Raising a lower bound a few Pauli strings at a time: two C–C π bonds and two lone pairs of the anion [CH-]=C=S with its C2–S bond stretched to 1.90 Å

The anion C₂HS⁻ (SMILES [CH-]=C=S, with its heavy atoms numbered from the left), with its C2–S bond stretched from 1.65 to 1.90 Å. It lies along z. Bond lengths in Å: C1–C2 1.21. We keep 8 electrons in 6 atom-centred combinations of RHF/6-31G orbitals, and freeze the other 22. They are 1 = px(C1), 2 = px(C2), 3 = py(C1), 4 = py(C2), 5 = px(S), 6 = py(S).

We keep only the states in which each of the orbital pairs (1, 2) and (3, 4) holds one up and one down electron. Orbitals 5 and 6 stay full. Each electron is then a qubit, which is 0 in the first orbital of its pair and 1 in the second. Qubits 1 and 2 are the pairs' up electrons, and 3 and 4 their down electrons. Leaving out states can only raise the energy, so a lower bound for these qubits is not one for the whole active space. In Pauli strings, with rounded coefficients in millihartree and without its constant or any very small terms, H is defined as the average of this sum and its image under the exchange of qubits 1 ↔ 3 and 2 ↔ 4:
−388 X1 − 99 Z1 − 388 X2 − 99 Z2 + 2 X1X2 − 4 Y1Y2 + 191 Z1Z2 + 6 X1X3 + 140 Z1Z3 + 8 X1X4 + 223 Z1Z4 + 6 X2X4 + 140 Z2Z4

E₀ is the lowest eigenvalue of this H. Its energy is linear in the moments, the expectation values of Pauli strings. As H is real, we can take the state to be real, so that strings with an odd number of Y's have moment zero. We also average the state over the exchange, so that a string and its image have the same moment. Minimizing ⟨H⟩ over all values of the moments that meet a chosen set of necessary conditions is a semidefinite program, and gives a lower bound (the moment or sum-of-squares hierarchy, or bootstrap).

The conditions that we impose are:
- Box bounds: every moment is within ±1.
- The square O†O has ⟨O†O⟩ ≥ 0 for every real combination O of the operators in a chosen basis, so that their moment matrix ⟨A†B⟩ is positive semidefinite. The basis can hold 1 and any string, times i if it has an odd number of Y's. Products follow from X² = Y² = Z² = 1, XY = iZ, YZ = iX and ZX = iY. A moment enters the program when it first appears in H or in a condition, so a larger basis can bring new unknowns. So we test a candidate on the known part of its matrix, leaving out the operators whose products with it are new moments.

This H is small enough to diagonalize, so we do that first. To make a trial state, we take the main kets of the exact lowest state, and optimize and round their amplitudes. This trial state, which we don't normalize, gives an upper bound. Its kets give the qubits in order, with Z = 1 on 0 and Z = −1 on 1.
ψ = 20|1100⟩ + 20|0011⟩ + 18|0110⟩ + 18|1001⟩ + 16|1000⟩ + 16|0100⟩ + 16|0010⟩ + 16|0001⟩ + 15|1010⟩ + 15|0101⟩ + 12|1110⟩ + 12|1101⟩ + 12|1011⟩ + 12|0111⟩ + 9|0000⟩ + 5|1111⟩
Its energy is U ≈ −832.613. By the gap we mean U minus the lower bound, and by a gain or loss a rise or fall of the lower bound. We also use E₀ to judge our progress and decide when to stop.

We start with these operators in the basis:
Basis: 1, X1, Z1, X2, Z2, X3, Z3, X4, Z4
The bound is then −1077.2.

At each step we look for single operators or small groups that would rule out the current minimizer, and shortlist them, mainly by cheap estimates that use ψ. We try each candidate by solving again, and keep the one that raises the bound most per operator. Those that we show or work through are picked afterwards: the winner, and a sample that favours large gains and violations. Choices are made before rounding, and ties or very near ties are broken arbitrarily. Gains, losses and computed bounds follow from the rounded gaps, so a very small gain or loss shows as zero. Moments, matrix entries, weights and other diagnostics are each rounded from unrounded values, so they can disagree in the last digits, or show as zero when small. Numbers are computed in floating point unless they are called proved. Proved bounds are rounded outwards, and the windows between them come from the printed numbers. By the minimizer we mean the optimal moments, taken near their analytic centre if they aren't unique.

The dual solution is a certificate: it writes ⟨H⟩ as the bound plus nonnegative terms, such as weighted squares. A term's slack is its value in ψ, so the slacks add up to the gap and show where the bound, or ψ, falls short. In a tight certificate, an operator's square can therefore have a large weight only if the operator nearly annihilates ψ. A certificate's split into squares isn't unique, so squares that we quote in different places can come from different splits. In tables, O combines the new operators, and perhaps some already in the basis, so that its square has a negative average at the minimizer.

Step 1. The gap is 244.6. We try 50 candidates, and show 6.
Terms with most slack, taking at most one from each block: the square of Z1 + Z2 + Z3 + Z4 + … with weight 63 has 135.
The off-diagonal moments that lower the minimizer's energy most, relative to ψ, are ⟨X1⟩ = 1.00 (0.94 in ψ; coefficient −388 in ⟨H⟩, counting every term with this moment) and ⟨X2⟩ = 1.00 (0.94 in ψ; coefficient −388 in ⟨H⟩).
add | O | ⟨O†O⟩ | in ψ | gain
iY1 | Z1 − 0.7 iY1 − 0.7 Z2 | −0.82 | 0.74 | 141.3
iY1, iY2 | iY1 − Z1 − iY2 + Z2 | −4.0 | 0.05 | 238.3
iY4 | Z4 − 0.7 Z3 − 0.7 iY4 | −0.82 | 0.74 | 141.3
iX1Y4 | Z4 − 0.7 Z3 − 0.7 iX1Y4 | −0.81 | 0.78 | 64.8
iX3Y4 | Z3 − Z4 + iX3Y4 | −3.0 | 1.0 | 94.6
Z1X2Z3 | X2 − 0.7 X1 + 0.7 Z1X2Z3 | −0.81 | 0.39 | 60.9
We keep iY1. To see why iY1 and Z1 go together, note that iY1|0100⟩ = Z1|1100⟩. These kets have amplitudes 16 and 20 in ψ, so they cancel in iY1 − 0.8 Z1. Its square averages to 0.14 in ψ, against 1.0 for iY1 alone. The new certificate has iY1 in the square of Z1 − 0.91 iY1 + 0.45 Z4 + 0.36 Z3 + …, with weight 195, and its cross terms with iY1 supply −356 of the coefficient −388 of ⟨X1⟩ in ⟨H⟩.

Step 2. The gap is 103.3. We try 51 candidates, and show 8.
Terms with most slack: the square of Z4 + 0.91 Z2 + 0.69 Z1 − 0.63 iY1 + … with weight 72 has 73.
Off the diagonal, the energy is lowered most by ⟨X2⟩ = 1.00 (0.94 in ψ; coefficient −388 in ⟨H⟩) and ⟨Y1Y2⟩ = 1 (0.15 in ψ; coefficient −4 in ⟨H⟩).
The minimizer has ⟨Z2Z4⟩ = −0.99 (−0.25 in ψ) and ⟨X1X2⟩ = 0.91. For O = iZ1Z2Y3X4 + 0.7 Z1Y3Y4 + 0.7 iY1Y2Y3X4,
⟨O†O⟩ = 1.98 + 1.4⟨Z2Z4⟩ − 1.4⟨X1X2⟩ = 1.98 − 1.39 − 1.27 = −0.68, against 0.39 in ψ.
Adding Z1Y3Y4, iY1Y2Y3X4 and iZ1Z2Y3X4 would bring in 13 new moments. They gain 31.7, and separately they gain 0.8, 0.0 and 0.0.
Other candidates:
add | O | ⟨O†O⟩ | in ψ | gain
iY2 | iY2 − 0.7 iY1 − 0.7 Z2 | −0.82 | 0.45 | 97.0
iY4 | Z4 + 0.7 Z2 − 0.7 iY4 | −0.81 | 0.32 | 93.8
iX1Y2 | iX1Y2 + 0.8 Z1 − 0.7 Z2 | −1.0 | 0.70 | 41.4
iZ1Y2 | X1 − 0.8 iZ1Y2 − 0.7 X2 | −1.0 | 0.70 | 6.1
iY2Z4 | X2 − 0.7 iY2Z4 − 0.7 | −0.81 | 0.32 | 73.0
iZ2Y4 | X4 − 0.7 iZ2Y4 − 0.7 | −0.81 | 0.32 | 73.0
Z1Y3Y4, Z1Y2Y3X4, iZ1Z2Y3X4 | iZ1Z2Y3X4 + 0.7 Z1Y3Y4 + 0.7 Z1Y2Y3X4 | −0.81 | 0.32 | 63.3
We keep iY2. Note that iY2|1000⟩ = Z2|1100⟩. These kets have amplitudes 16 and 20 in ψ, so they cancel in iY2 − 0.8 Z2. Its square averages to 0.14 in ψ, against 1.0 for iY2 alone. The new certificate has iY2 in the square of Z2 − 0.93 iY2 + 0.33 Z4 + 0.24 Z3 + …, with weight 189, and its cross terms with iY2 supply −351 of the coefficient −388 of ⟨X2⟩ in ⟨H⟩.

Step 3. The gap is 6.25. We try 50 candidates, and show 11.
Terms with most slack: the square of Z1 + Z2 − 0.77 iY1 − 0.87 + … with weight 50 has 2.8.
(a) The minimizer has ⟨X1X2⟩ = 0.991 (0.89 in ψ; coefficient 2 in ⟨H⟩) and ⟨Z1Z3⟩ = −0.28. For O = X1 − X2 − 0.3 iY1Z3,
⟨O†O⟩ = 2.09 − 2⟨X1X2⟩ + 0.6⟨Z1Z3⟩ = 2.090 − 1.982 − 0.168 = −0.060, against 0.16 in ψ.
Adding iY1Z3 would bring in the new moments ⟨Y1Y3⟩ and ⟨Y1Y2Z3⟩. It gains 0.30.
(b) The minimizer has ⟨Z1Z2⟩ = −0.05, ⟨Z1Z4⟩ = −0.16 and ⟨Z2Z4⟩ = −0.28. For O = Z2 − iX1Y2 + 0.3 Z4 + 0.2 Z3,
⟨O†O⟩ = 2.13 − 2⟨X1X2⟩ + 0.6⟨Z2Z4⟩ + 0.4⟨Z1Z4⟩ + 0.12⟨Z1Z2⟩ = 2.130 − 1.982 − 0.168 − 0.064 − 0.006 = −0.090, against 0.14 in ψ.
Adding iX1Y2 gains 1.27.
Gains from other candidates: X1X3 → 1.09; iY1X3 → 0.31; Z1X3 → 1.12; X2X4 → 1.09; iZ2Y4 → 0.78; Z2Z4 → 1.07; Z1X2Z3 → 0.29; X1Z2Z4 → 0.29; Z1Z3X4 → 0.29.
We keep iX1Y2. The new certificate has iX1Y2 in the square of Z1 − 0.94 iY1 + 0.27 Z3 + 0.18 iX1Y2 + …, with weight 165.

Step 4. The gap is 4.98. We try 45 candidates, and show 8.
Off the diagonal, the energy is lowered most by ⟨X2X4⟩ = 0.72 (0.95 in ψ; coefficient 6 in ⟨H⟩), ⟨X1X3⟩ = 0.72 (0.95 in ψ; coefficient 6 in ⟨H⟩) and ⟨X1X4⟩ = 0.82 (0.91 in ψ; coefficient 8 in ⟨H⟩).
The minimizer has ⟨X1X3⟩ = 0.72 (0.95 in ψ; coefficient 6 in ⟨H⟩) and ⟨X1⟩ = 0.925. For O = X1 + X3 − X1X3 − 1,
⟨O†O⟩ = 4 + 4⟨X1X3⟩ − 8⟨X1⟩ = 4.00 + 2.88 − 7.40 = −0.52, against 0.31 in ψ.
Adding X1X3 would bring in the new moments ⟨X1X2X3⟩ and ⟨X1Z2X3⟩. It gains 0.57.
Other candidates:
add | O | ⟨O†O⟩ | in ψ | gain
iY1X2 | Z1 − Z2 + iX1Y2 − iY1X2 | −0.052 | 0.040 | 1.12
X1X4 | X1 + X4 − X1X4 − 1 | −0.12 | 0.14 | 0.53
iY1Z4 | X1 + 0.9 X3 − 0.16 iY1Z4 + 0.1 iY1 − 1.7 | −0.018 | 0.33 | 0.05
iZ1Y4 | X4 + 0.9 X2 − 0.16 iZ1Y4 + 0.08 Z4 − 1.7 | −0.015 | 0.34 | 0.13
iY2X3, iX1Y2X3 | iY2 − iX1Y2 − iY2X3 + iX1Y2X3 | −0.53 | 0.31 | 0.57
X2X4 | X2 + X4 − X2X4 − 1 | −0.53 | 0.31 | 0.49
iY3Z4 | X4 + 0.9 X2 − 0.17 iY3Z4 − 1.7 | −0.014 | 0.34 | 0.14
We keep iY1X2. The new certificate has iY1X2 in the square of Z2 − 0.83 iY2 + 0.28 Z4 + 0.24 iY1X2 + …, with weight 166.

Step 5. The gap is 3.86. We try 43 candidates, and show 10.
The minimizer has ⟨X2X4⟩ = 0.73 (0.95 in ψ; coefficient 6 in ⟨H⟩) and ⟨X2⟩ = 0.928. For O = X2 + X4 − X2X4 − 1,
⟨O†O⟩ = 4 + 4⟨X2X4⟩ − 8⟨X2⟩ = 4.00 + 2.92 − 7.42 = −0.50, against 0.31 in ψ.
Adding X2X4 would bring in the new moments ⟨X1X2X4⟩, ⟨X1Z2X4⟩ and ⟨Z1X2X4⟩. It gains 0.47.
Other candidates:
add | O | ⟨O†O⟩ | in ψ | gain
X1X3 | X1 + X3 − X1X3 − 1 | −0.51 | 0.31 | 0.47
Z1X3 | Z1 − 0.5 iY1 − 0.5 Z1X3 + 0.3 Z3 | −0.063 | 0.044 | 0.51
Z1Z3 | X1 + X3 − 0.5 Z1Z3 − 1.9 | −0.25 | 0.17 | 0.50
X2X3 | X2 + X3 − X2X3 − 1 | −0.023 | 0.14 | 0.07
iY2X4, Z2X4 | iY2 − Z2 − iY2X4 + Z2X4 | −0.51 | 0.31 | 1.19
Z2X4 | Z2 − 0.5 iY2 − 0.5 Z2X4 + 0.3 Z4 | −0.063 | 0.044 | 0.51
X1Z2X3 | iX1Y2 + 0.9 Z1 − 0.9 iY1X2 − 0.7 Z2 − 0.3 X1Z2X3 + 0.13 Z3 | −0.018 | 0.045 | 0.08
Z1X2X3 | Z1 − 0.7 iY1X2 − 0.6 Z2 + 0.6 iX1Y2 − 0.36 Z1X2X3 + 0.2 Z3 | −0.025 | 0.049 | 0.11
Z1X2X4 | iY1X2 + 0.9 Z2 − 0.9 iX1Y2 − 0.7 Z1 − 0.3 Z1X2X4 + 0.13 Z4 | −0.018 | 0.045 | 0.08
We keep iY2X4 and Z2X4. Note that iY2X4|1001⟩ = Z2|1100⟩. These kets have amplitudes 18 and 20 in ψ, so they cancel in iY2X4 − 0.9 Z2. Its square averages to 0.10 in ψ, against 1.0 for iY2X4 alone. The new certificate has iY2X4 in the square of Z2 − 0.97 Z1 − 0.89 iY2X4 − 0.73 iX1Y2 + …, with weight 5.8, and its cross terms with iY2X4 supply 7.5 of the coefficient 8 of ⟨X1X4⟩ in ⟨H⟩.

Step 6. The gap is 2.673. We try 50 candidates, and show 8.
Terms with most slack: the square of iY2 − 0.79 Z1 − 0.52 Z2 + 0.79 + … with weight 25 has 1.3.
Off the diagonal, the energy is lowered most by ⟨X1X3⟩ = 0.73 (0.95 in ψ; coefficient 6 in ⟨H⟩), ⟨X1X4⟩ = 0.85 (0.91 in ψ; coefficient 8 in ⟨H⟩) and ⟨X2X4⟩ = 0.91 (0.95 in ψ; coefficient 6 in ⟨H⟩).
add | O | ⟨O†O⟩ | in ψ | gain
iY4 | Z2X4 − 0.8 iY4 − 0.8 iY2X4 + 0.6 Z4 + 0.3 Z3 | −0.12 | 0.11 | 0.785
X1X3 | X1 + X3 − X1X3 − 1 | −0.50 | 0.31 | 0.803
Z1X3 | Z1 − 0.5 iY1 − 0.5 Z1X3 + 0.3 Z3 | −0.063 | 0.044 | 0.860
Z1Z3 | X1 + X3 − 0.5 Z1Z3 − 1.9 | −0.24 | 0.17 | 0.809
X1Z4, X1X2Z4 | iY1 − iY1X2 + X1Z4 − X1X2Z4 | −0.25 | 0.20 | 0.282
iY1X2X4 | Z2X4 − 0.64 iY2X4 − 0.3 iY2 + 0.3 Z3 + 0.16 iY1X2X4 − 0.13 | −0.0030 | 0.051 | 0.148
Z1X2Z4 | X4 + 0.9 X1 − 0.6 Z1X2Z4 − 1.9 | −0.060 | 0.31 | 0.096
Z1Z2Z4 | iY2 − 0.5 iX1Y2 − 0.5 iY2X4 + 0.3 Z1Z2Z4 | −0.017 | 0.080 | 0.248
We keep Z1X3.

Step 7. The gap is 1.813. We try 51 candidates, and show 9.
Terms with most slack: the square of iY1 − 0.99 Z2 − 0.97 Z1 + 0.8 iY2 + … with weight 115 has 0.81.
Off the diagonal, the energy is lowered most by ⟨X1X4⟩ = 0.85 (0.91 in ψ; coefficient 8 in ⟨H⟩), ⟨X1X3⟩ = 0.88 (0.95 in ψ; coefficient 6 in ⟨H⟩) and ⟨X2X4⟩ = 0.91 (0.95 in ψ; coefficient 6 in ⟨H⟩).
add | O | ⟨O†O⟩ | in ψ | gain
iY3 | iY3 − Z3 − 0.8 Z2X4 + 0.6 Z2 − 0.3 Z1X3 | −0.15 | 0.059 | 0.533
iY4 | Z4 + Z1X3 − 0.9 iY4 − 0.7 Z1 | −0.26 | 0.19 | 0.946
X1Z2 | X1Z2 − 0.8 iX1Y2 − 0.7 iY2X4 + 0.6 Z3 + 0.6 Z2X4 | −0.14 | 0.19 | 0.428
X1Z4 | Z4 + Z1X3 − 0.9 X1Z4 − 0.7 Z1 | −0.26 | 0.19 | 0.577
iZ1Y4, Z1Z4 | X3 + Z1Z4 − 0.9 iZ1Y4 − 0.7 | −0.26 | 0.19 | 0.362
Z2X3 | Z1 + 0.6 Z2 − 0.6 Z1X3 − 0.5 Z2X3 − 0.4 iY1 + 0.3 Z3 | −0.046 | 0.10 | 0.403
X3Z4 | Z1 − Z4 − Z1X3 + X3Z4 | −0.69 | 0.20 | 0.214
iZ1Y2Z4, Z1Z2Z4 | iY2 − Z2 − iZ1Y2Z4 + Z1Z2Z4 | −0.25 | 0.20 | 0.402
X1X2Z3X4 | iY2X4 − 0.8 Z2 − 0.8 X1X2Z3X4 + 0.6 Z3 | −0.11 | 0.12 | 0.219
We keep iY4. Note that iY4|0010⟩ = Z4|0011⟩. These kets have amplitudes 16 and 20 in ψ, so they cancel in iY4 − 0.8 Z4. Its square averages to 0.14 in ψ, against 1.0 for iY4 alone. The new certificate has iY4 in the square of Z4 − 0.84 iY4 + 0.35 Z2 − 0.34 iY2 + …, with weight 157, and its cross terms with iY4 supply −263 of the coefficient −388 of ⟨X2⟩ in ⟨H⟩.

Step 8. The gap is 0.867. We try 50 candidates, and show 8.
The minimizer has ⟨Y1Y2X3⟩ = 0.232 (0.10 in ψ; coefficient 0 in ⟨H⟩), ⟨X1⟩ = 0.933, ⟨Z1Z3⟩ = −0.253 and ⟨Y1Y4⟩ = 0.21. For O = Z1 − Z1X3 + 0.3 Z3 − 0.3 Y1Z3Y4,
⟨O†O⟩ = 2.18 − 2⟨X1⟩ + 0.6⟨Z1Z3⟩ − 0.6⟨Y1Y2X3⟩ − 0.18⟨Y1Y4⟩ = 2.1800 − 1.8660 − 0.1518 − 0.1392 − 0.0378 = −0.0148, against 0.063 in ψ.
Adding Y1Z3Y4 would bring in 5 new moments. It gains 0.294.
Gains from other candidates: Z1X2 → 0.247; iX1Y3 → 0.187; iY2X3 → 0.139; X2Z4 → 0.206; Z1Z2Z3 → 0.064; X1X3Z4 → 0.047; iY1X3X4 → 0.087.
We keep Y1Z3Y4.

Step 9. The gap is 0.573. We try 50 candidates, and show 10.
Terms with most slack: the square of Z2 − 0.89 iY2 + 0.84 Z4 + 0.66 Z1 + … with weight 80 has 0.37.
Off the diagonal, the energy is lowered most by ⟨X1X3⟩ = 0.942 (0.951 in ψ; coefficient 6 in ⟨H⟩) and ⟨Y1Y2⟩ = 0.160 (0.153 in ψ; coefficient −4 in ⟨H⟩).
add | O | ⟨O†O⟩ | in ψ | gain
Z1X2 | iY4 − 0.9 Z4 + 0.8 Z1X2 − 0.5 iY1X2 − 0.5 Z1X3 − 0.3 iX1Y2 | −0.056 | 0.067 | 0.282
iX2Y4 | iX2Y4 + 0.97 Z2 − 0.9 Z4 − 0.65 iY2X4 − 0.31 Z2X4 − 0.12 Z1X3 | −0.0025 | 0.011 | 0.239
X1Z2X3, iY2Y3Y4, iY1X2Y3Y4 | iX1Y2 − X1Z2X3 + Y1Z3Y4 − iY1X2Y3Y4 − 0.3 iY2Y3Y4 | −0.33 | 0.10 | 0.234
X1Z2X3, iZ2Z3Y4, iY1X2Y3Y4 | iX1Y2 − X1Z2X3 + Y1Z3Y4 − iY1X2Y3Y4 + 0.3 iZ2Z3Y4 | −0.33 | 0.10 | 0.226
iX1X3Y4 | iY4 − 0.6 Z4 − 0.5 iX1X3Y4 − 0.2 Z2 − 0.2 Z1X3 − 0.1 Z3 | −0.014 | 0.017 | 0.015
iY1Z3Z4 | iX1Y2 + Y1Z3Y4 − 0.9 iY2 + 0.9 iY1Z3Z4 + 0.3 Z1X3 | −0.13 | 0.091 | 0.128
iZ1Z3Y4 | Y1Z3Y4 + iZ1Z3Y4 + 0.8 iY2 + 0.6 X2 − 0.6 iY2X4 − 0.6 | −0.12 | 0.16 | 0.113
Y1X2Z3Y4 | X2 + Y1Z3Y4 − Y1X2Z3Y4 − 1 | −0.24 | 0.25 | 0.131
iY1X2Z3Z4 | Y1Z3Y4 + iY1X2Z3Z4 + 0.9 Z2 − 0.9 iY2X4 + 0.2 Z1X3 | −0.14 | 0.082 | 0.110
iZ1X2Z3Y4 | Z2 − iX1Y2 + 0.8 iY1X2 − 0.8 Z1X3 − 0.8 Y1Z3Y4 − 0.7 iZ1X2Z3Y4 | −0.068 | 0.13 | 0.077
We keep Z1X2. Note that Z1X2|0100⟩ = iY1X2|1100⟩. These kets have amplitudes 16 and 20 in ψ, so they cancel in Z1X2 − 0.8 iY1X2. Its square averages to 0.14 in ψ, against 1.0 for Z1X2 alone. The new certificate has Z1X2 in the square of Z2 − 0.98 iY2 + 0.51 iY1X2 − 0.48 Z1X2 + …, with weight 35.

Step 10. The gap is 0.291. We try 50 candidates, and show 7.
Terms with most slack: the square of Z1 − 0.77 iY2 − 0.74 iY1 + 0.71 Z2 + … with weight 138 has 0.18.
add | O | ⟨O†O⟩ | in ψ | gain
iZ1Y2Z3 | iY4 − Z4 − 0.28 iX1Y2 − 0.22 Z1X3 + 0.17 iZ1Y2Z3 + 0.1 X4 | −0.0061 | 0.0092 | 0.046
iY1Z3Z4 | iX1Y2 − 0.9 iY2 + 0.9 Y1Z3Y4 + 0.9 iY1Z3Z4 + 0.2 Z1 | −0.057 | 0.060 | 0.085
Z1Y3Y4 | Y1Z3Y4 − Z1Y3Y4 + 0.9 Z2 − 0.9 iY2X4 + 0.2 Z1 | −0.035 | 0.072 | 0.033
iZ1Z3Y4 | Y1Z3Y4 + iZ1Z3Y4 + 0.9 iY2 − 0.8 iY2X4 − 0.2 Z3 | −0.040 | 0.073 | 0.082
Z1Z3Z4 | iX1Y2 − iY2X4 + Y1Z3Y4 + Z1Z3Z4 | −0.15 | 0.12 | 0.050
Y1X2Z3Y4 | Y1Z3Y4 − Y1X2Z3Y4 + 0.8 X2 + 0.6 iX1Y2 − 0.5 Z2X4 − 0.7 | −0.13 | 0.18 | 0.076
Z1X2Y3Y4 | iX1Y2 + Y1Z3Y4 − 0.9 iY2 − 0.9 Z1X2Y3Y4 + 0.2 Z1 | −0.063 | 0.078 | 0.062
We keep iY1Z3Z4.

With 11 operators added, the bound is −832.819 and the gap is 0.206. We stop here, because little is left to gain in this way.

Putting every allowed operator into the basis would leave a gap of 0.077.

To see which of the first 9 choices still matter, we take each out of the final basis in turn:
operators | gain when added | loss if removed now
iY1 | 141.3 | 9.48
iY2 | 97.0 | 0.732
iX1Y2 | 1.27 | 0.743
iY1X2 | 1.12 | 0.183
iY2X4, Z2X4 | 1.19 | 1.618
Z1X3 | 0.860 | 1.186
iY4 | 0.946 | 0.970
Y1Z3Y4 | 0.294 | 0.345
Z1X2 | 0.282 | 0.239

A cheaper search takes the candidate with the highest score per operator at each step, without trying the others. Let −v be the lowest eigenvalue that the candidate's block would have at the minimizer, and s the average in ψ of that eigenvector's square. From the same start, each score picks up to 11 operators, and stops sooner if it finds no candidate that fits. These are its picks, and the gap after each:
By the violation v: iX1Y2 → 150.0; iY1 → 61.9; X1X3 → 60.6; Z2Z4 → 26.16; X1Z2X3Z4 → 25.67; X1Z2Z4 → 25.49; iY2 → 3.44; X1X4 → 2.788; Z2X3X4 → 2.511; Z2X3 and iX1Y2X4 → 2.434.
By the relative violation v/(v + s): Z1Z3 → 176.7; Z2Z4 → 161.4; Y1Y2 → 157.4; iY1Z4 → 128.4; iY1Z2 → 78.6; iY1Z3 → 8.25; Y1Y4 → 4.54; Y1Y3 → 3.53; X1Z2X4 → 2.768; iZ2Y3 → 2.261; iY2 → 0.517.
By their product v²/(v + s): iX1Y2 → 150.0; iY1 → 61.9; X1X3 → 60.6; iY2 → 4.41; X2X3 → 3.79; X2X4 → 2.939; iY1X2 → 2.074; Z1X2X3X4 → 1.863; X2X3X4 → 1.742; X1X2X4 and X1X2X3X4 → 1.285.
The search above left 0.206 after 11 operators.

The sum-of-squares certificate for the conditions that we chose, rounded to rational numbers and verified in exact arithmetic, proves E₀ ≥ −832.819. These are some of its main squares:
weight | operator | slack
194 | Z1 − 0.86 iY1 + 0.41 Z2 − 0.4 iY2 + … | 0.130
85 | iY2 − 0.77 Z2 − 0.6 Z4 + 0.38 iY4 + … | 0.042
54 | Z4 − 0.9 iY4 + 0.43 iY2X4 + 0.13 Z1X2 + … | 0.022
14 | iY2X4 − 0.89 iY1X2 − 0.87 Z2 − 0.52 Z2X4 + … | 0.004
3.3 | Z2 + 0.86 iY1X2 − 0.63 iY1 − 0.58 iX1Y2 + … | 0.006

With the trial state, we have proved −832.819 ≤ E₀ ≤ −832.612, a window of 0.207. Our earlier diagonalization gave E₀ ≈ −832.689, so the lower bound is off by 0.130 and the upper by 0.077.